Testing a 2-RDM bound against second-order perturbation theory: 8 electrons in 6 orbitals of dihydroxycarbene with its O1–C–O3–H5 dihedral at 150°

Dihydroxycarbene (CH₂O₂, SMILES O[C]O, with its heavy atoms numbered from the left), turned about its C–O3 bond so that the dihedral O1–C–O3–H5 is 150° (from 0°). Bond lengths in Å: C–O3 1.29. We keep 8 electrons in 6 localized RHF/cc-pVDZ orbitals, and freeze the other 16. Filled in the mean field: 1 = σ(C–O3), 2 = sp(O3), 3 = p(O3), 4 = sp(C). Empty: 5 = p(C), 6 = σ*(C–O3).

H = Σ h_pq E_pq + ½ Σ (pq|rs)(E_pq E_rs − δ_qr E_ps), where E_pq = a_p†a_q + b_p†b_q, and a and b annihilate up and down electrons. Our bounds are for this finite model, defined by these rounded integrals, with h_pq = h_qp, (pq|rs) = (qp|rs) = (rs|pq) and all others zero. Repulsion integrals under 12 were replaced by their mean field. All energies are in millihartree.
h11 = −5350, h22 = −4669, h33 = −4486, h44 = −3156, h55 = −3181, h66 = −3629, h12 = −226, h13 = −4, h14 = −106, h16 = 491, h23 = −16, h24 = 89, h25 = 125, h26 = 105, h34 = 45, h35 = −297, h46 = −266, h56 = 10
(11|11) = 905, (11|22) = 613, (11|33) = 668, (11|44) = 428, (11|55) = 503, (11|66) = 734, (22|22) = 869, (22|33) = 675, (22|44) = 284, (22|55) = 368, (22|66) = 530, (33|33) = 715, (33|44) = 324, (33|55) = 402, (33|66) = 560, (44|44) = 652, (44|55) = 522, (44|66) = 489, (55|55) = 569, (55|66) = 534, (66|66) = 686
(12|12) = 38, (13|13) = 72, (14|14) = 12, (15|15) = 18, (16|16) = 170, (23|23) = 71, (25|25) = 21, (26|26) = 31, (35|35) = 52, (36|36) = 27, (45|45) = 70, (46|46) = 41, (56|56) = 37
(11|16) = −102, (11|24) = −18, (11|25) = −17, (11|26) = −40, (11|35) = 44, (11|46) = 61, (22|12) = 43, (22|14) = −14, (22|16) = −152, (22|23) = 16, (22|25) = −68, (22|26) = 14, (22|35) = 110, (22|46) = 43, (33|12) = 22, (33|16) = −141, (33|25) = −35, (33|35) = 103, (33|46) = 48, (44|12) = −18, (44|14) = 14, (44|16) = 84, (44|25) = 24, (44|26) = −36, (44|35) = −55, (44|46) = −19, (55|16) = 65, (55|23) = −12, (55|25) = 18, (55|26) = −33, (55|35) = −44, (66|16) = −22, (66|24) = −12, (66|26) = −37, (66|46) = 30
(12|16) = −20, (12|26) = −19, (12|56) = 12, (13|23) = 36, (13|25) = 14, (13|36) = −26, (13|45) = −18, (13|56) = −29, (14|16) = 19, (14|46) = 15, (15|36) = −15, (15|45) = 17, (15|56) = 18, (16|25) = 30, (16|26) = −14, (16|35) = −71, (16|46) = −16, (23|25) = 21, (23|36) = −15, (25|35) = −21, (34|45) = −17, (45|56) = 24

To see why a bound on the energy E of the lowest singlet is loose, we weaken the correlation. Let F = Σ ε_p n_p, where ε is the diagonal of the Fock matrix, and replace H by F + λ(H − F). Does the bound get the energy right to second order in λ, and which conditions make it do so? The variational 2-RDM (two-electron reduced density matrix) lower bound, or bootstrap, is a semidefinite program. Its unknowns are the one- and two-body moments (expectation values), and it minimizes ⟨H⟩ under conditions that the true state meets. The moments that it finds, the minimizer, need not be those of any state. They can be taken real, and averaged over spin rotations. We start with the sum rules ⟨N⟩ = 8, ⟨E_pq N⟩ = 8⟨E_pq⟩ and ⟨S²⟩ = 0, and with ⟨O†O⟩ ≥ 0 for every O that removes two electrons (the P condition), adds two (Q) or moves one (G). At each step we try further conditions, shortlist them by their results, and from that list keep the cheapest that gains at least three quarters as much as the best, as λ → 0 when we aim at weak coupling and otherwise at λ = 1.

For orbital 1, say, α1 = a1†a1, β1 = b1†b1, α1′ = 1 − α1, n1 = E11, m1 = 2 − n1, S1 is its spin, and z1, s1 and d1 project on zero, single and double occupation. A configuration lists the number of electrons in each orbital. The upper bound comes from a trial state, here the lowest singlet eigenvector, at −20632.120. Its main configurations, with their weights rounded down, are 222200 97.4%, 222020 1.0%, 121211 0.40%, 022202 0.36%, 220220 0.16%, 221210 0.15%. Numbers are computed in floating point unless they are called proved. Proved bounds are rounded outwards. Unproved energies and gains can be off by 1 in their last digit, as we round them so that they add up. Working uses the printed numbers, an expectation value given without working uses the unrounded moments, and a 0 may be a small number rounded.

The ε_p = h_pp + Σ_i [2(pp|ii) − (pi|pi)], summed over filled i, are −1149, −765, −580, −444, 248 and 728. The mean-field determinant has ⟨H⟩ = −20599.
Second-order perturbation theory lowers the energy by λ² times the sum over excitations of a squared matrix element divided by the rise in F. That is 170²/3754 ≈ 7.70 for 11→66, 4(15² − (−15)·(−71) + 71²)/2705 ≈ 6.21 for 13→56, 70²/1384 ≈ 3.54 for 44→55, 52²/1656 ≈ 1.63 for 33→55, 4·30²/2890 ≈ 1.25 for 12→56, 41²/2344 ≈ 0.72 for 44→66, 2·21²/1841 ≈ 0.48 for 23→55, 31²/2986 ≈ 0.32 for 22→66 and 1.18 for the rest, which add up to 23.03.

At λ = 1, ½ and ¼, the lowest singlet's energy less the determinant's, divided by λ², is −33.120, −26.453 and −24.497. The gaps that P, Q and G leave, divided by λ², are 1.478, 0.651 and 0.516. Their limit as λ → 0 comes from another semidefinite program, for the first- and second-order changes in the moments, and is 0.496. It isn't zero, so P, Q and G get even the second-order energy wrong.

Step 1. We aim at weak coupling, and look at λ = ¼, with the lowest eigenvector there as the trial state. We show a few of the moments, rounded, in units of 10⁻⁶. We mostly pick ones that differ a lot from the trial state's, or that a test below depends on.
moment | meaning | trial state | minimizer
d6 | σ*(C–O3) doubly occupied | 191 | 213
z4 | sp(C) empty | 228 | 232
m1m4 | holes in σ(C–O3) times holes in sp(C) | 13 | 99
n5n6 | electrons in p(C) times electrons in σ*(C–O3) | 187 | 325
S1·S4 | spin correlation of σ(C–O3) and sp(C) | −10 | −18
E61² | a pair from σ(C–O3) to σ*(C–O3) | −24109 | −24727
E64² | a pair from sp(C) to σ*(C–O3) | −9209 | −10517
Against the trial state, the minimizer changes the terms of H that move no electrons by +0.033. Among the others, it saves most on moving a pair from σ(C–O3) to σ*(C–O3) (−0.026), then a pair from sp(C) to σ*(C–O3) (−0.013), then two electrons from σ(C–O3) and sp(C) to p(C) (−0.010).
With K = n5 + n6 electrons excited, ⟨K(K − 1)⟩/⟨K⟩ would be 1 for double excitations alone. It is 1.00 in the trial state and 1.25 in the minimizer, whose excitations come in larger bunches.

To leading order, a double excitation's probability is the square of its amplitude, the moment that moves two electrons from given filled to given empty spin orbitals. So the sum of those squares, divided by half the number of excited electrons, should be at most 1 to that order. It is 0.996 in the trial state and 1.009 in the minimizer, which gets more amplitude than it pays for in excited electrons.

To find the numbered tests, we scan thousands of simple inequalities at the minimizer, and pick a few that it breaks, favouring short ones with a large estimated gain.

(1) The spin of sp(C) can't pair fully with σ(C–O3) and p(C) at once. They have spin j ≤ 1, and its product with a spin ½ is at least −(j + 1)/2. So S4·(S1 + S5) ≥ −s4.
⟨s4 + S1·S4 + S4·S5⟩ = 16 + (−18) + (−6) = −8, which is impossible. The trial state gives 3.4. Mixing in 8/11.4 ≈ 70% of the trial state would repair it, so alone it can close at most that much of the gap.

(2) X = α1′ + β6 − α6 takes integer values, so X(X − 1) ≥ 0.
⟨½X(X − 1)⟩ = ⟨α6 − α1′α6 + α1′β6 − α6β6⟩ = 284 − 252 + 172 − 213 = −9, which is impossible. The trial state gives 5.

Erdahl's T1 condition is ⟨O†O + OO†⟩ ≥ 0 for any sum O of products of three annihilators. The three-body terms cancel. T2 is like T1, but for products of a creator followed by two annihilators. T2′ extends T2 by letting each of its two squares add its own single annihilators, on any of the same orbitals, to O. Braces limit O to some orbitals. Three sets in braces give the orbitals for each of O's three factors. Doublet or quartet limits O to that spin. We can ask that a few orbitals have a positive reduced density matrix, with only the electron numbers and spins that the other orbitals can complete. Its higher moments are new unknowns, shared with any other condition on those orbitals.
A condition's cost is its number of Lagrange multipliers: one for an equation or inequality, and r(r + 1)/2 for each spin block with r rows, which makes 2034 for P, Q and G.
Several candidates are chosen in advance, with each factor on all the filled or all the empty orbitals. They include two blocks of T2′ that we already expect, together, to get the second order right. To search for good orbitals for another condition, we estimate the gains of many choices at the λ that we look at, solve with up to three of the most promising, and list the best at that λ. Other candidates may just take the orbitals of a numbered test. In all we solve with 19 conditions, and list 13.
condition | cost | gap/λ² at 1 | at ½ | at ¼ | as λ → 0
(1) alone | 1 | 1.478 | 0.651 | 0.512 | 0.489
density matrix of {1,6} | 15 | 1.473 | 0.628 | 0.484 | 0.456
density matrices of {1,2,6}, {1,3,6}, {1,4,6} and {1,5,6} | 364 | 1.061 | 0.366 | 0.275 | 0.252
T2′ on {1,2,3,4}†{5,6}{5,6} | 416 | 1.345 | 0.543 | 0.370 | 0.285
T1 on {1,2,3,4}{1,2,3,4}{5,6} | 606 | 1.435 | 0.623 | 0.492 | 0.471
T2 on {5,6}†{1,2,3,4}{1,2,3,4} | 606 | 1.478 | 0.651 | 0.516 | 0.496
T1 on {1,3,4,5,6} | 875 | 1.129 | 0.552 | 0.460 | 0.446
T2′ on {5,6}†{1,2,3,4}{1,2,3,4} | 1068 | 1.437 | 0.539 | 0.325 | 0.191
T2 on {3,4,5,6}†{1,6}{2,5,6} | 1200 | 1.224 | 0.451 | 0.355 | 0.325
T2′ on {2,3,4,5,6}†{1,6}{5,6} | 1248 | 1.286 | 0.456 | 0.344 | 0.295
T2′ on {1,2,3,4}†{5,6}{5,6} plus T2′ on {5,6}†{1,2,3,4}{1,2,3,4} | 1484 | 1.310 | 0.435 | 0.214 | 0.000
doublet T1 | 2485 | 0.685 | 0.306 | 0.265 | 0.267
T2 on {1,2,3,4}†{1,2,3,4}{5,6} | 2608 | 1.274 | 0.431 | 0.231 | 0.138
The cheapest that gets the second order right, to these digits, is T2′ on {1,2,3,4}†{5,6}{5,6} plus T2′ on {5,6}†{1,2,3,4}{1,2,3,4}. We keep T2′ on {1,2,3,4}†{5,6}{5,6} plus T2′ on {5,6}†{1,2,3,4}{1,2,3,4}.

Step 2. We aim at full strength, and look at λ = 1. The unit is now 10⁻⁴.
moment | meaning | trial state | minimizer
d6 | σ*(C–O3) doubly occupied | 53 | 66
m4n6 | holes in sp(C) times electrons in σ*(C–O3) | 32 | 79
n5n6 | electrons in p(C) times electrons in σ*(C–O3) | 57 | 117
S3·S6 | spin correlation of p(O3) and σ*(C–O3) | 8 | 10
E61² | a pair from σ(C–O3) to σ*(C–O3) | −1204 | −1260
Against the trial state, the minimizer changes the terms of H that move no electrons by +2.74. Among the others, it saves most on moving a pair from σ(C–O3) to σ*(C–O3) (−0.96), then a pair from sp(C) to σ*(C–O3) (−0.76), then a pair from p(O3) to p(C) (−0.51).
⟨K(K − 1)⟩/⟨K⟩ is 1.25, against 0.99 in the trial state.

(3) W = S1·S6 − S3·S6 vanishes unless σ*(C–O3) has an unpaired electron. If only orbital 1 has one too, W ≥ −¾, and if only 3 has, W ≥ −¼. If both have, W is 0 in the quartet and ±½√3 in the doublets. So, rounding down, W ≥ −⅞ s6.
⟨⅞ s6 + S1·S6 − S3·S6⟩ = ⅞(41) + (−31) − 10 ≈ −5.1, which is impossible. The trial state gives 4.

(4) This tests the amplitude for moving an electron from σ(C–O3) to sp(C) with the T2 operators u = b6†a1a6, v = b5†a1a5 and w = b6†a4a6, writing (u,v) for ⟨u†v + vu†⟩.
(u,u) = ⟨α1α6β6′ + α1′α6′β6⟩ = ⟨α6 − α1′α6 + α1′β6 − α6β6⟩ = 86 − 70 + 50 − 66 = 0
(v,v) = ⟨α1α5β5′ + α1′α5′β5⟩ = ⟨α5 − α1′α5 + α1′β5 − α5β5⟩ = 180 − 18 + 24 − 150 = 36
(w,w) = ⟨α4α6β6′ + α4′α6′β6⟩ = ⟨α6 − α4′α6 + α4′β6 − α6β6⟩ = 86 − 19 + 20 − 66 = 21
(u,v) = ⟨−a5†b6†b5a6⟩ = −7
(u,w) = ⟨a4†a1α6 − a4†a1β6⟩ = 15 − 10 = 5
(v,w) = 0
For O = 6u + v − w, (O,O) = 36(0) + 36 + 21 + 12(−7) − 12(5) − 2(0) = −87, which is impossible. The trial state gives 64.

condition | cost | gap/λ² at 1 | at ½ | at ¼ | as λ → 0
density matrix of {1,3,6} | 91 | 1.256 | 0.429 | 0.214 | 0.000
T1 on {1,2,3,4}{5,6}{5,6} | 146 | 1.310 | 0.435 | 0.214 | 0.000
density matrix of {1,4,5,6} | 507 | 0.595 | 0.200 | 0.100 | 0.000
T1 on {1,2,3,4}{1,2,3,4}{5,6} | 606 | 1.280 | 0.431 | 0.213 | 0.000
T2 on {5,6}†{1,2,3,4}{5,6} | 664 | 1.106 | 0.293 | 0.143 | 0.000
density matrices of {1,4,5,6} and {3,4,5,6} | 1014 | 0.485 | 0.171 | 0.087 | 0.000
quartet T2 on {1,3,4,5,6}†{1,4,5,6}{2,3,4,5,6} | 2485 | 0.361 | 0.062 | 0.020 | 0.000
all of T1 | 2695 | 0.626 | 0.217 | 0.122 | 0.000
We keep the density matrix of {1,4,5,6}.

Step 3. We aim at full strength, and look at λ = 1.
moment | meaning | trial state | minimizer
m3 | holes in p(O3) | 102 | 110
n5 | electrons in p(C) | 331 | 345
n5n6 | electrons in p(C) times electrons in σ*(C–O3) | 57 | 72
E53 | an electron from p(O3) to p(C) | −501 | −515
E61² | a pair from σ(C–O3) to σ*(C–O3) | −1204 | −1230
Against the trial state, the minimizer changes the terms of H that move no electrons by +1.68. Among the others, it saves most on moving a pair from σ(C–O3) to σ*(C–O3) (−0.44), then an electron from p(O3) to p(C) (−0.28), then a pair from p(O3) to p(C) (−0.28).

We solve with 8 conditions, and list 5.
condition | cost | gap/λ² at 1 | at ½ | at ¼ | as λ → 0
density matrix of {2,3,5,6} | 507 | 0.431 | 0.073 | 0.021 | 0.000
T1 on {1,2,3,4}{1,2,3,4}{5,6} | 606 | 0.595 | 0.200 | 0.100 | 0.000
T2 on {1,2,3,5} | 2380 | 0.570 | 0.165 | 0.085 | 0.000
T2 on {1,2,3,4}†{1,2,3,4}{5,6} | 2608 | 0.566 | 0.122 | 0.043 | 0.000
all of T1 | 2695 | 0.447 | 0.095 | 0.037 | 0.000
We keep the density matrix of {2,3,5,6}.

Step 4. We aim at full strength, and look at λ = 1.
moment | meaning | trial state | minimizer
m3 | holes in p(O3) | 102 | 109
n5 | electrons in p(C) | 331 | 343
m3n5 | holes in p(O3) times electrons in p(C) | 140 | 153
E53² | a pair from p(O3) to p(C) | −802 | −851
E61² | a pair from σ(C–O3) to σ*(C–O3) | −1204 | −1225
Against the trial state, the minimizer changes the terms of H that move no electrons by +1.40. Among the others, it saves most on moving a pair from σ(C–O3) to σ*(C–O3) (−0.36), then a pair from p(O3) to p(C) (−0.26), then an electron from p(O3) to p(C) (−0.19).

We solve with 7 conditions, and list 5.
condition | cost | gap/λ² at 1 | at ½ | at ¼ | as λ → 0
T1 on {1,2,3,4}{1,2,3,4}{5,6} | 606 | 0.431 | 0.073 | 0.021 | 0.000
T2 on {1,2,3,4}†{1,2,3,4}{5,6} | 2608 | 0.426 | 0.068 | 0.016 | 0.000
all of T1 | 2695 | 0.334 | 0.048 | 0.010 | 0.000
T2′ on {1,3,4,5,6}†{1,5,6}{1,3,4,5,6} | 7705 | 0.361 | 0.061 | 0.018 | 0.000
T2 on {1,3,4,5,6}†{1,4,5,6}{3,4,5,6} | 7945 | 0.357 | 0.059 | 0.018 | 0.000
We keep all of T1.

At λ = 1 the gap is now 0.334, and the error in the second-order energy has gone from 0.496 to 0.000. Leaving out each addition in turn would lose 0.004, 0.154, 0.113 and 0.097 at λ = 1. For comparison, P, Q and G would leave 0.685 with all of T1 at a cost of 2695, or 0.021 with all of T2′ at a cost of 30201.

For the conditions that we kept, the Lagrange multipliers write H as a constant plus terms with nonnegative expectation values (a sum-of-squares certificate, too long to print). Rounding them and the trial state, checking in exact arithmetic and rounding the result outwards proves −20632.455 ≤ E ≤ −20632.119.
Evaluating the certificate in the trial state shows where the remaining gap is, rounded so as to add up: 0.050 in Q, 0.176 in G, 0.005 in T2′ on {1,2,3,4}†{5,6}{5,6} plus T2′ on {5,6}†{1,2,3,4}{1,2,3,4}, 0.030 in the density matrix of {1,4,5,6}, 0.021 in the density matrix of {2,3,5,6} and 0.052 in all of T1. The other condition has under 0.001.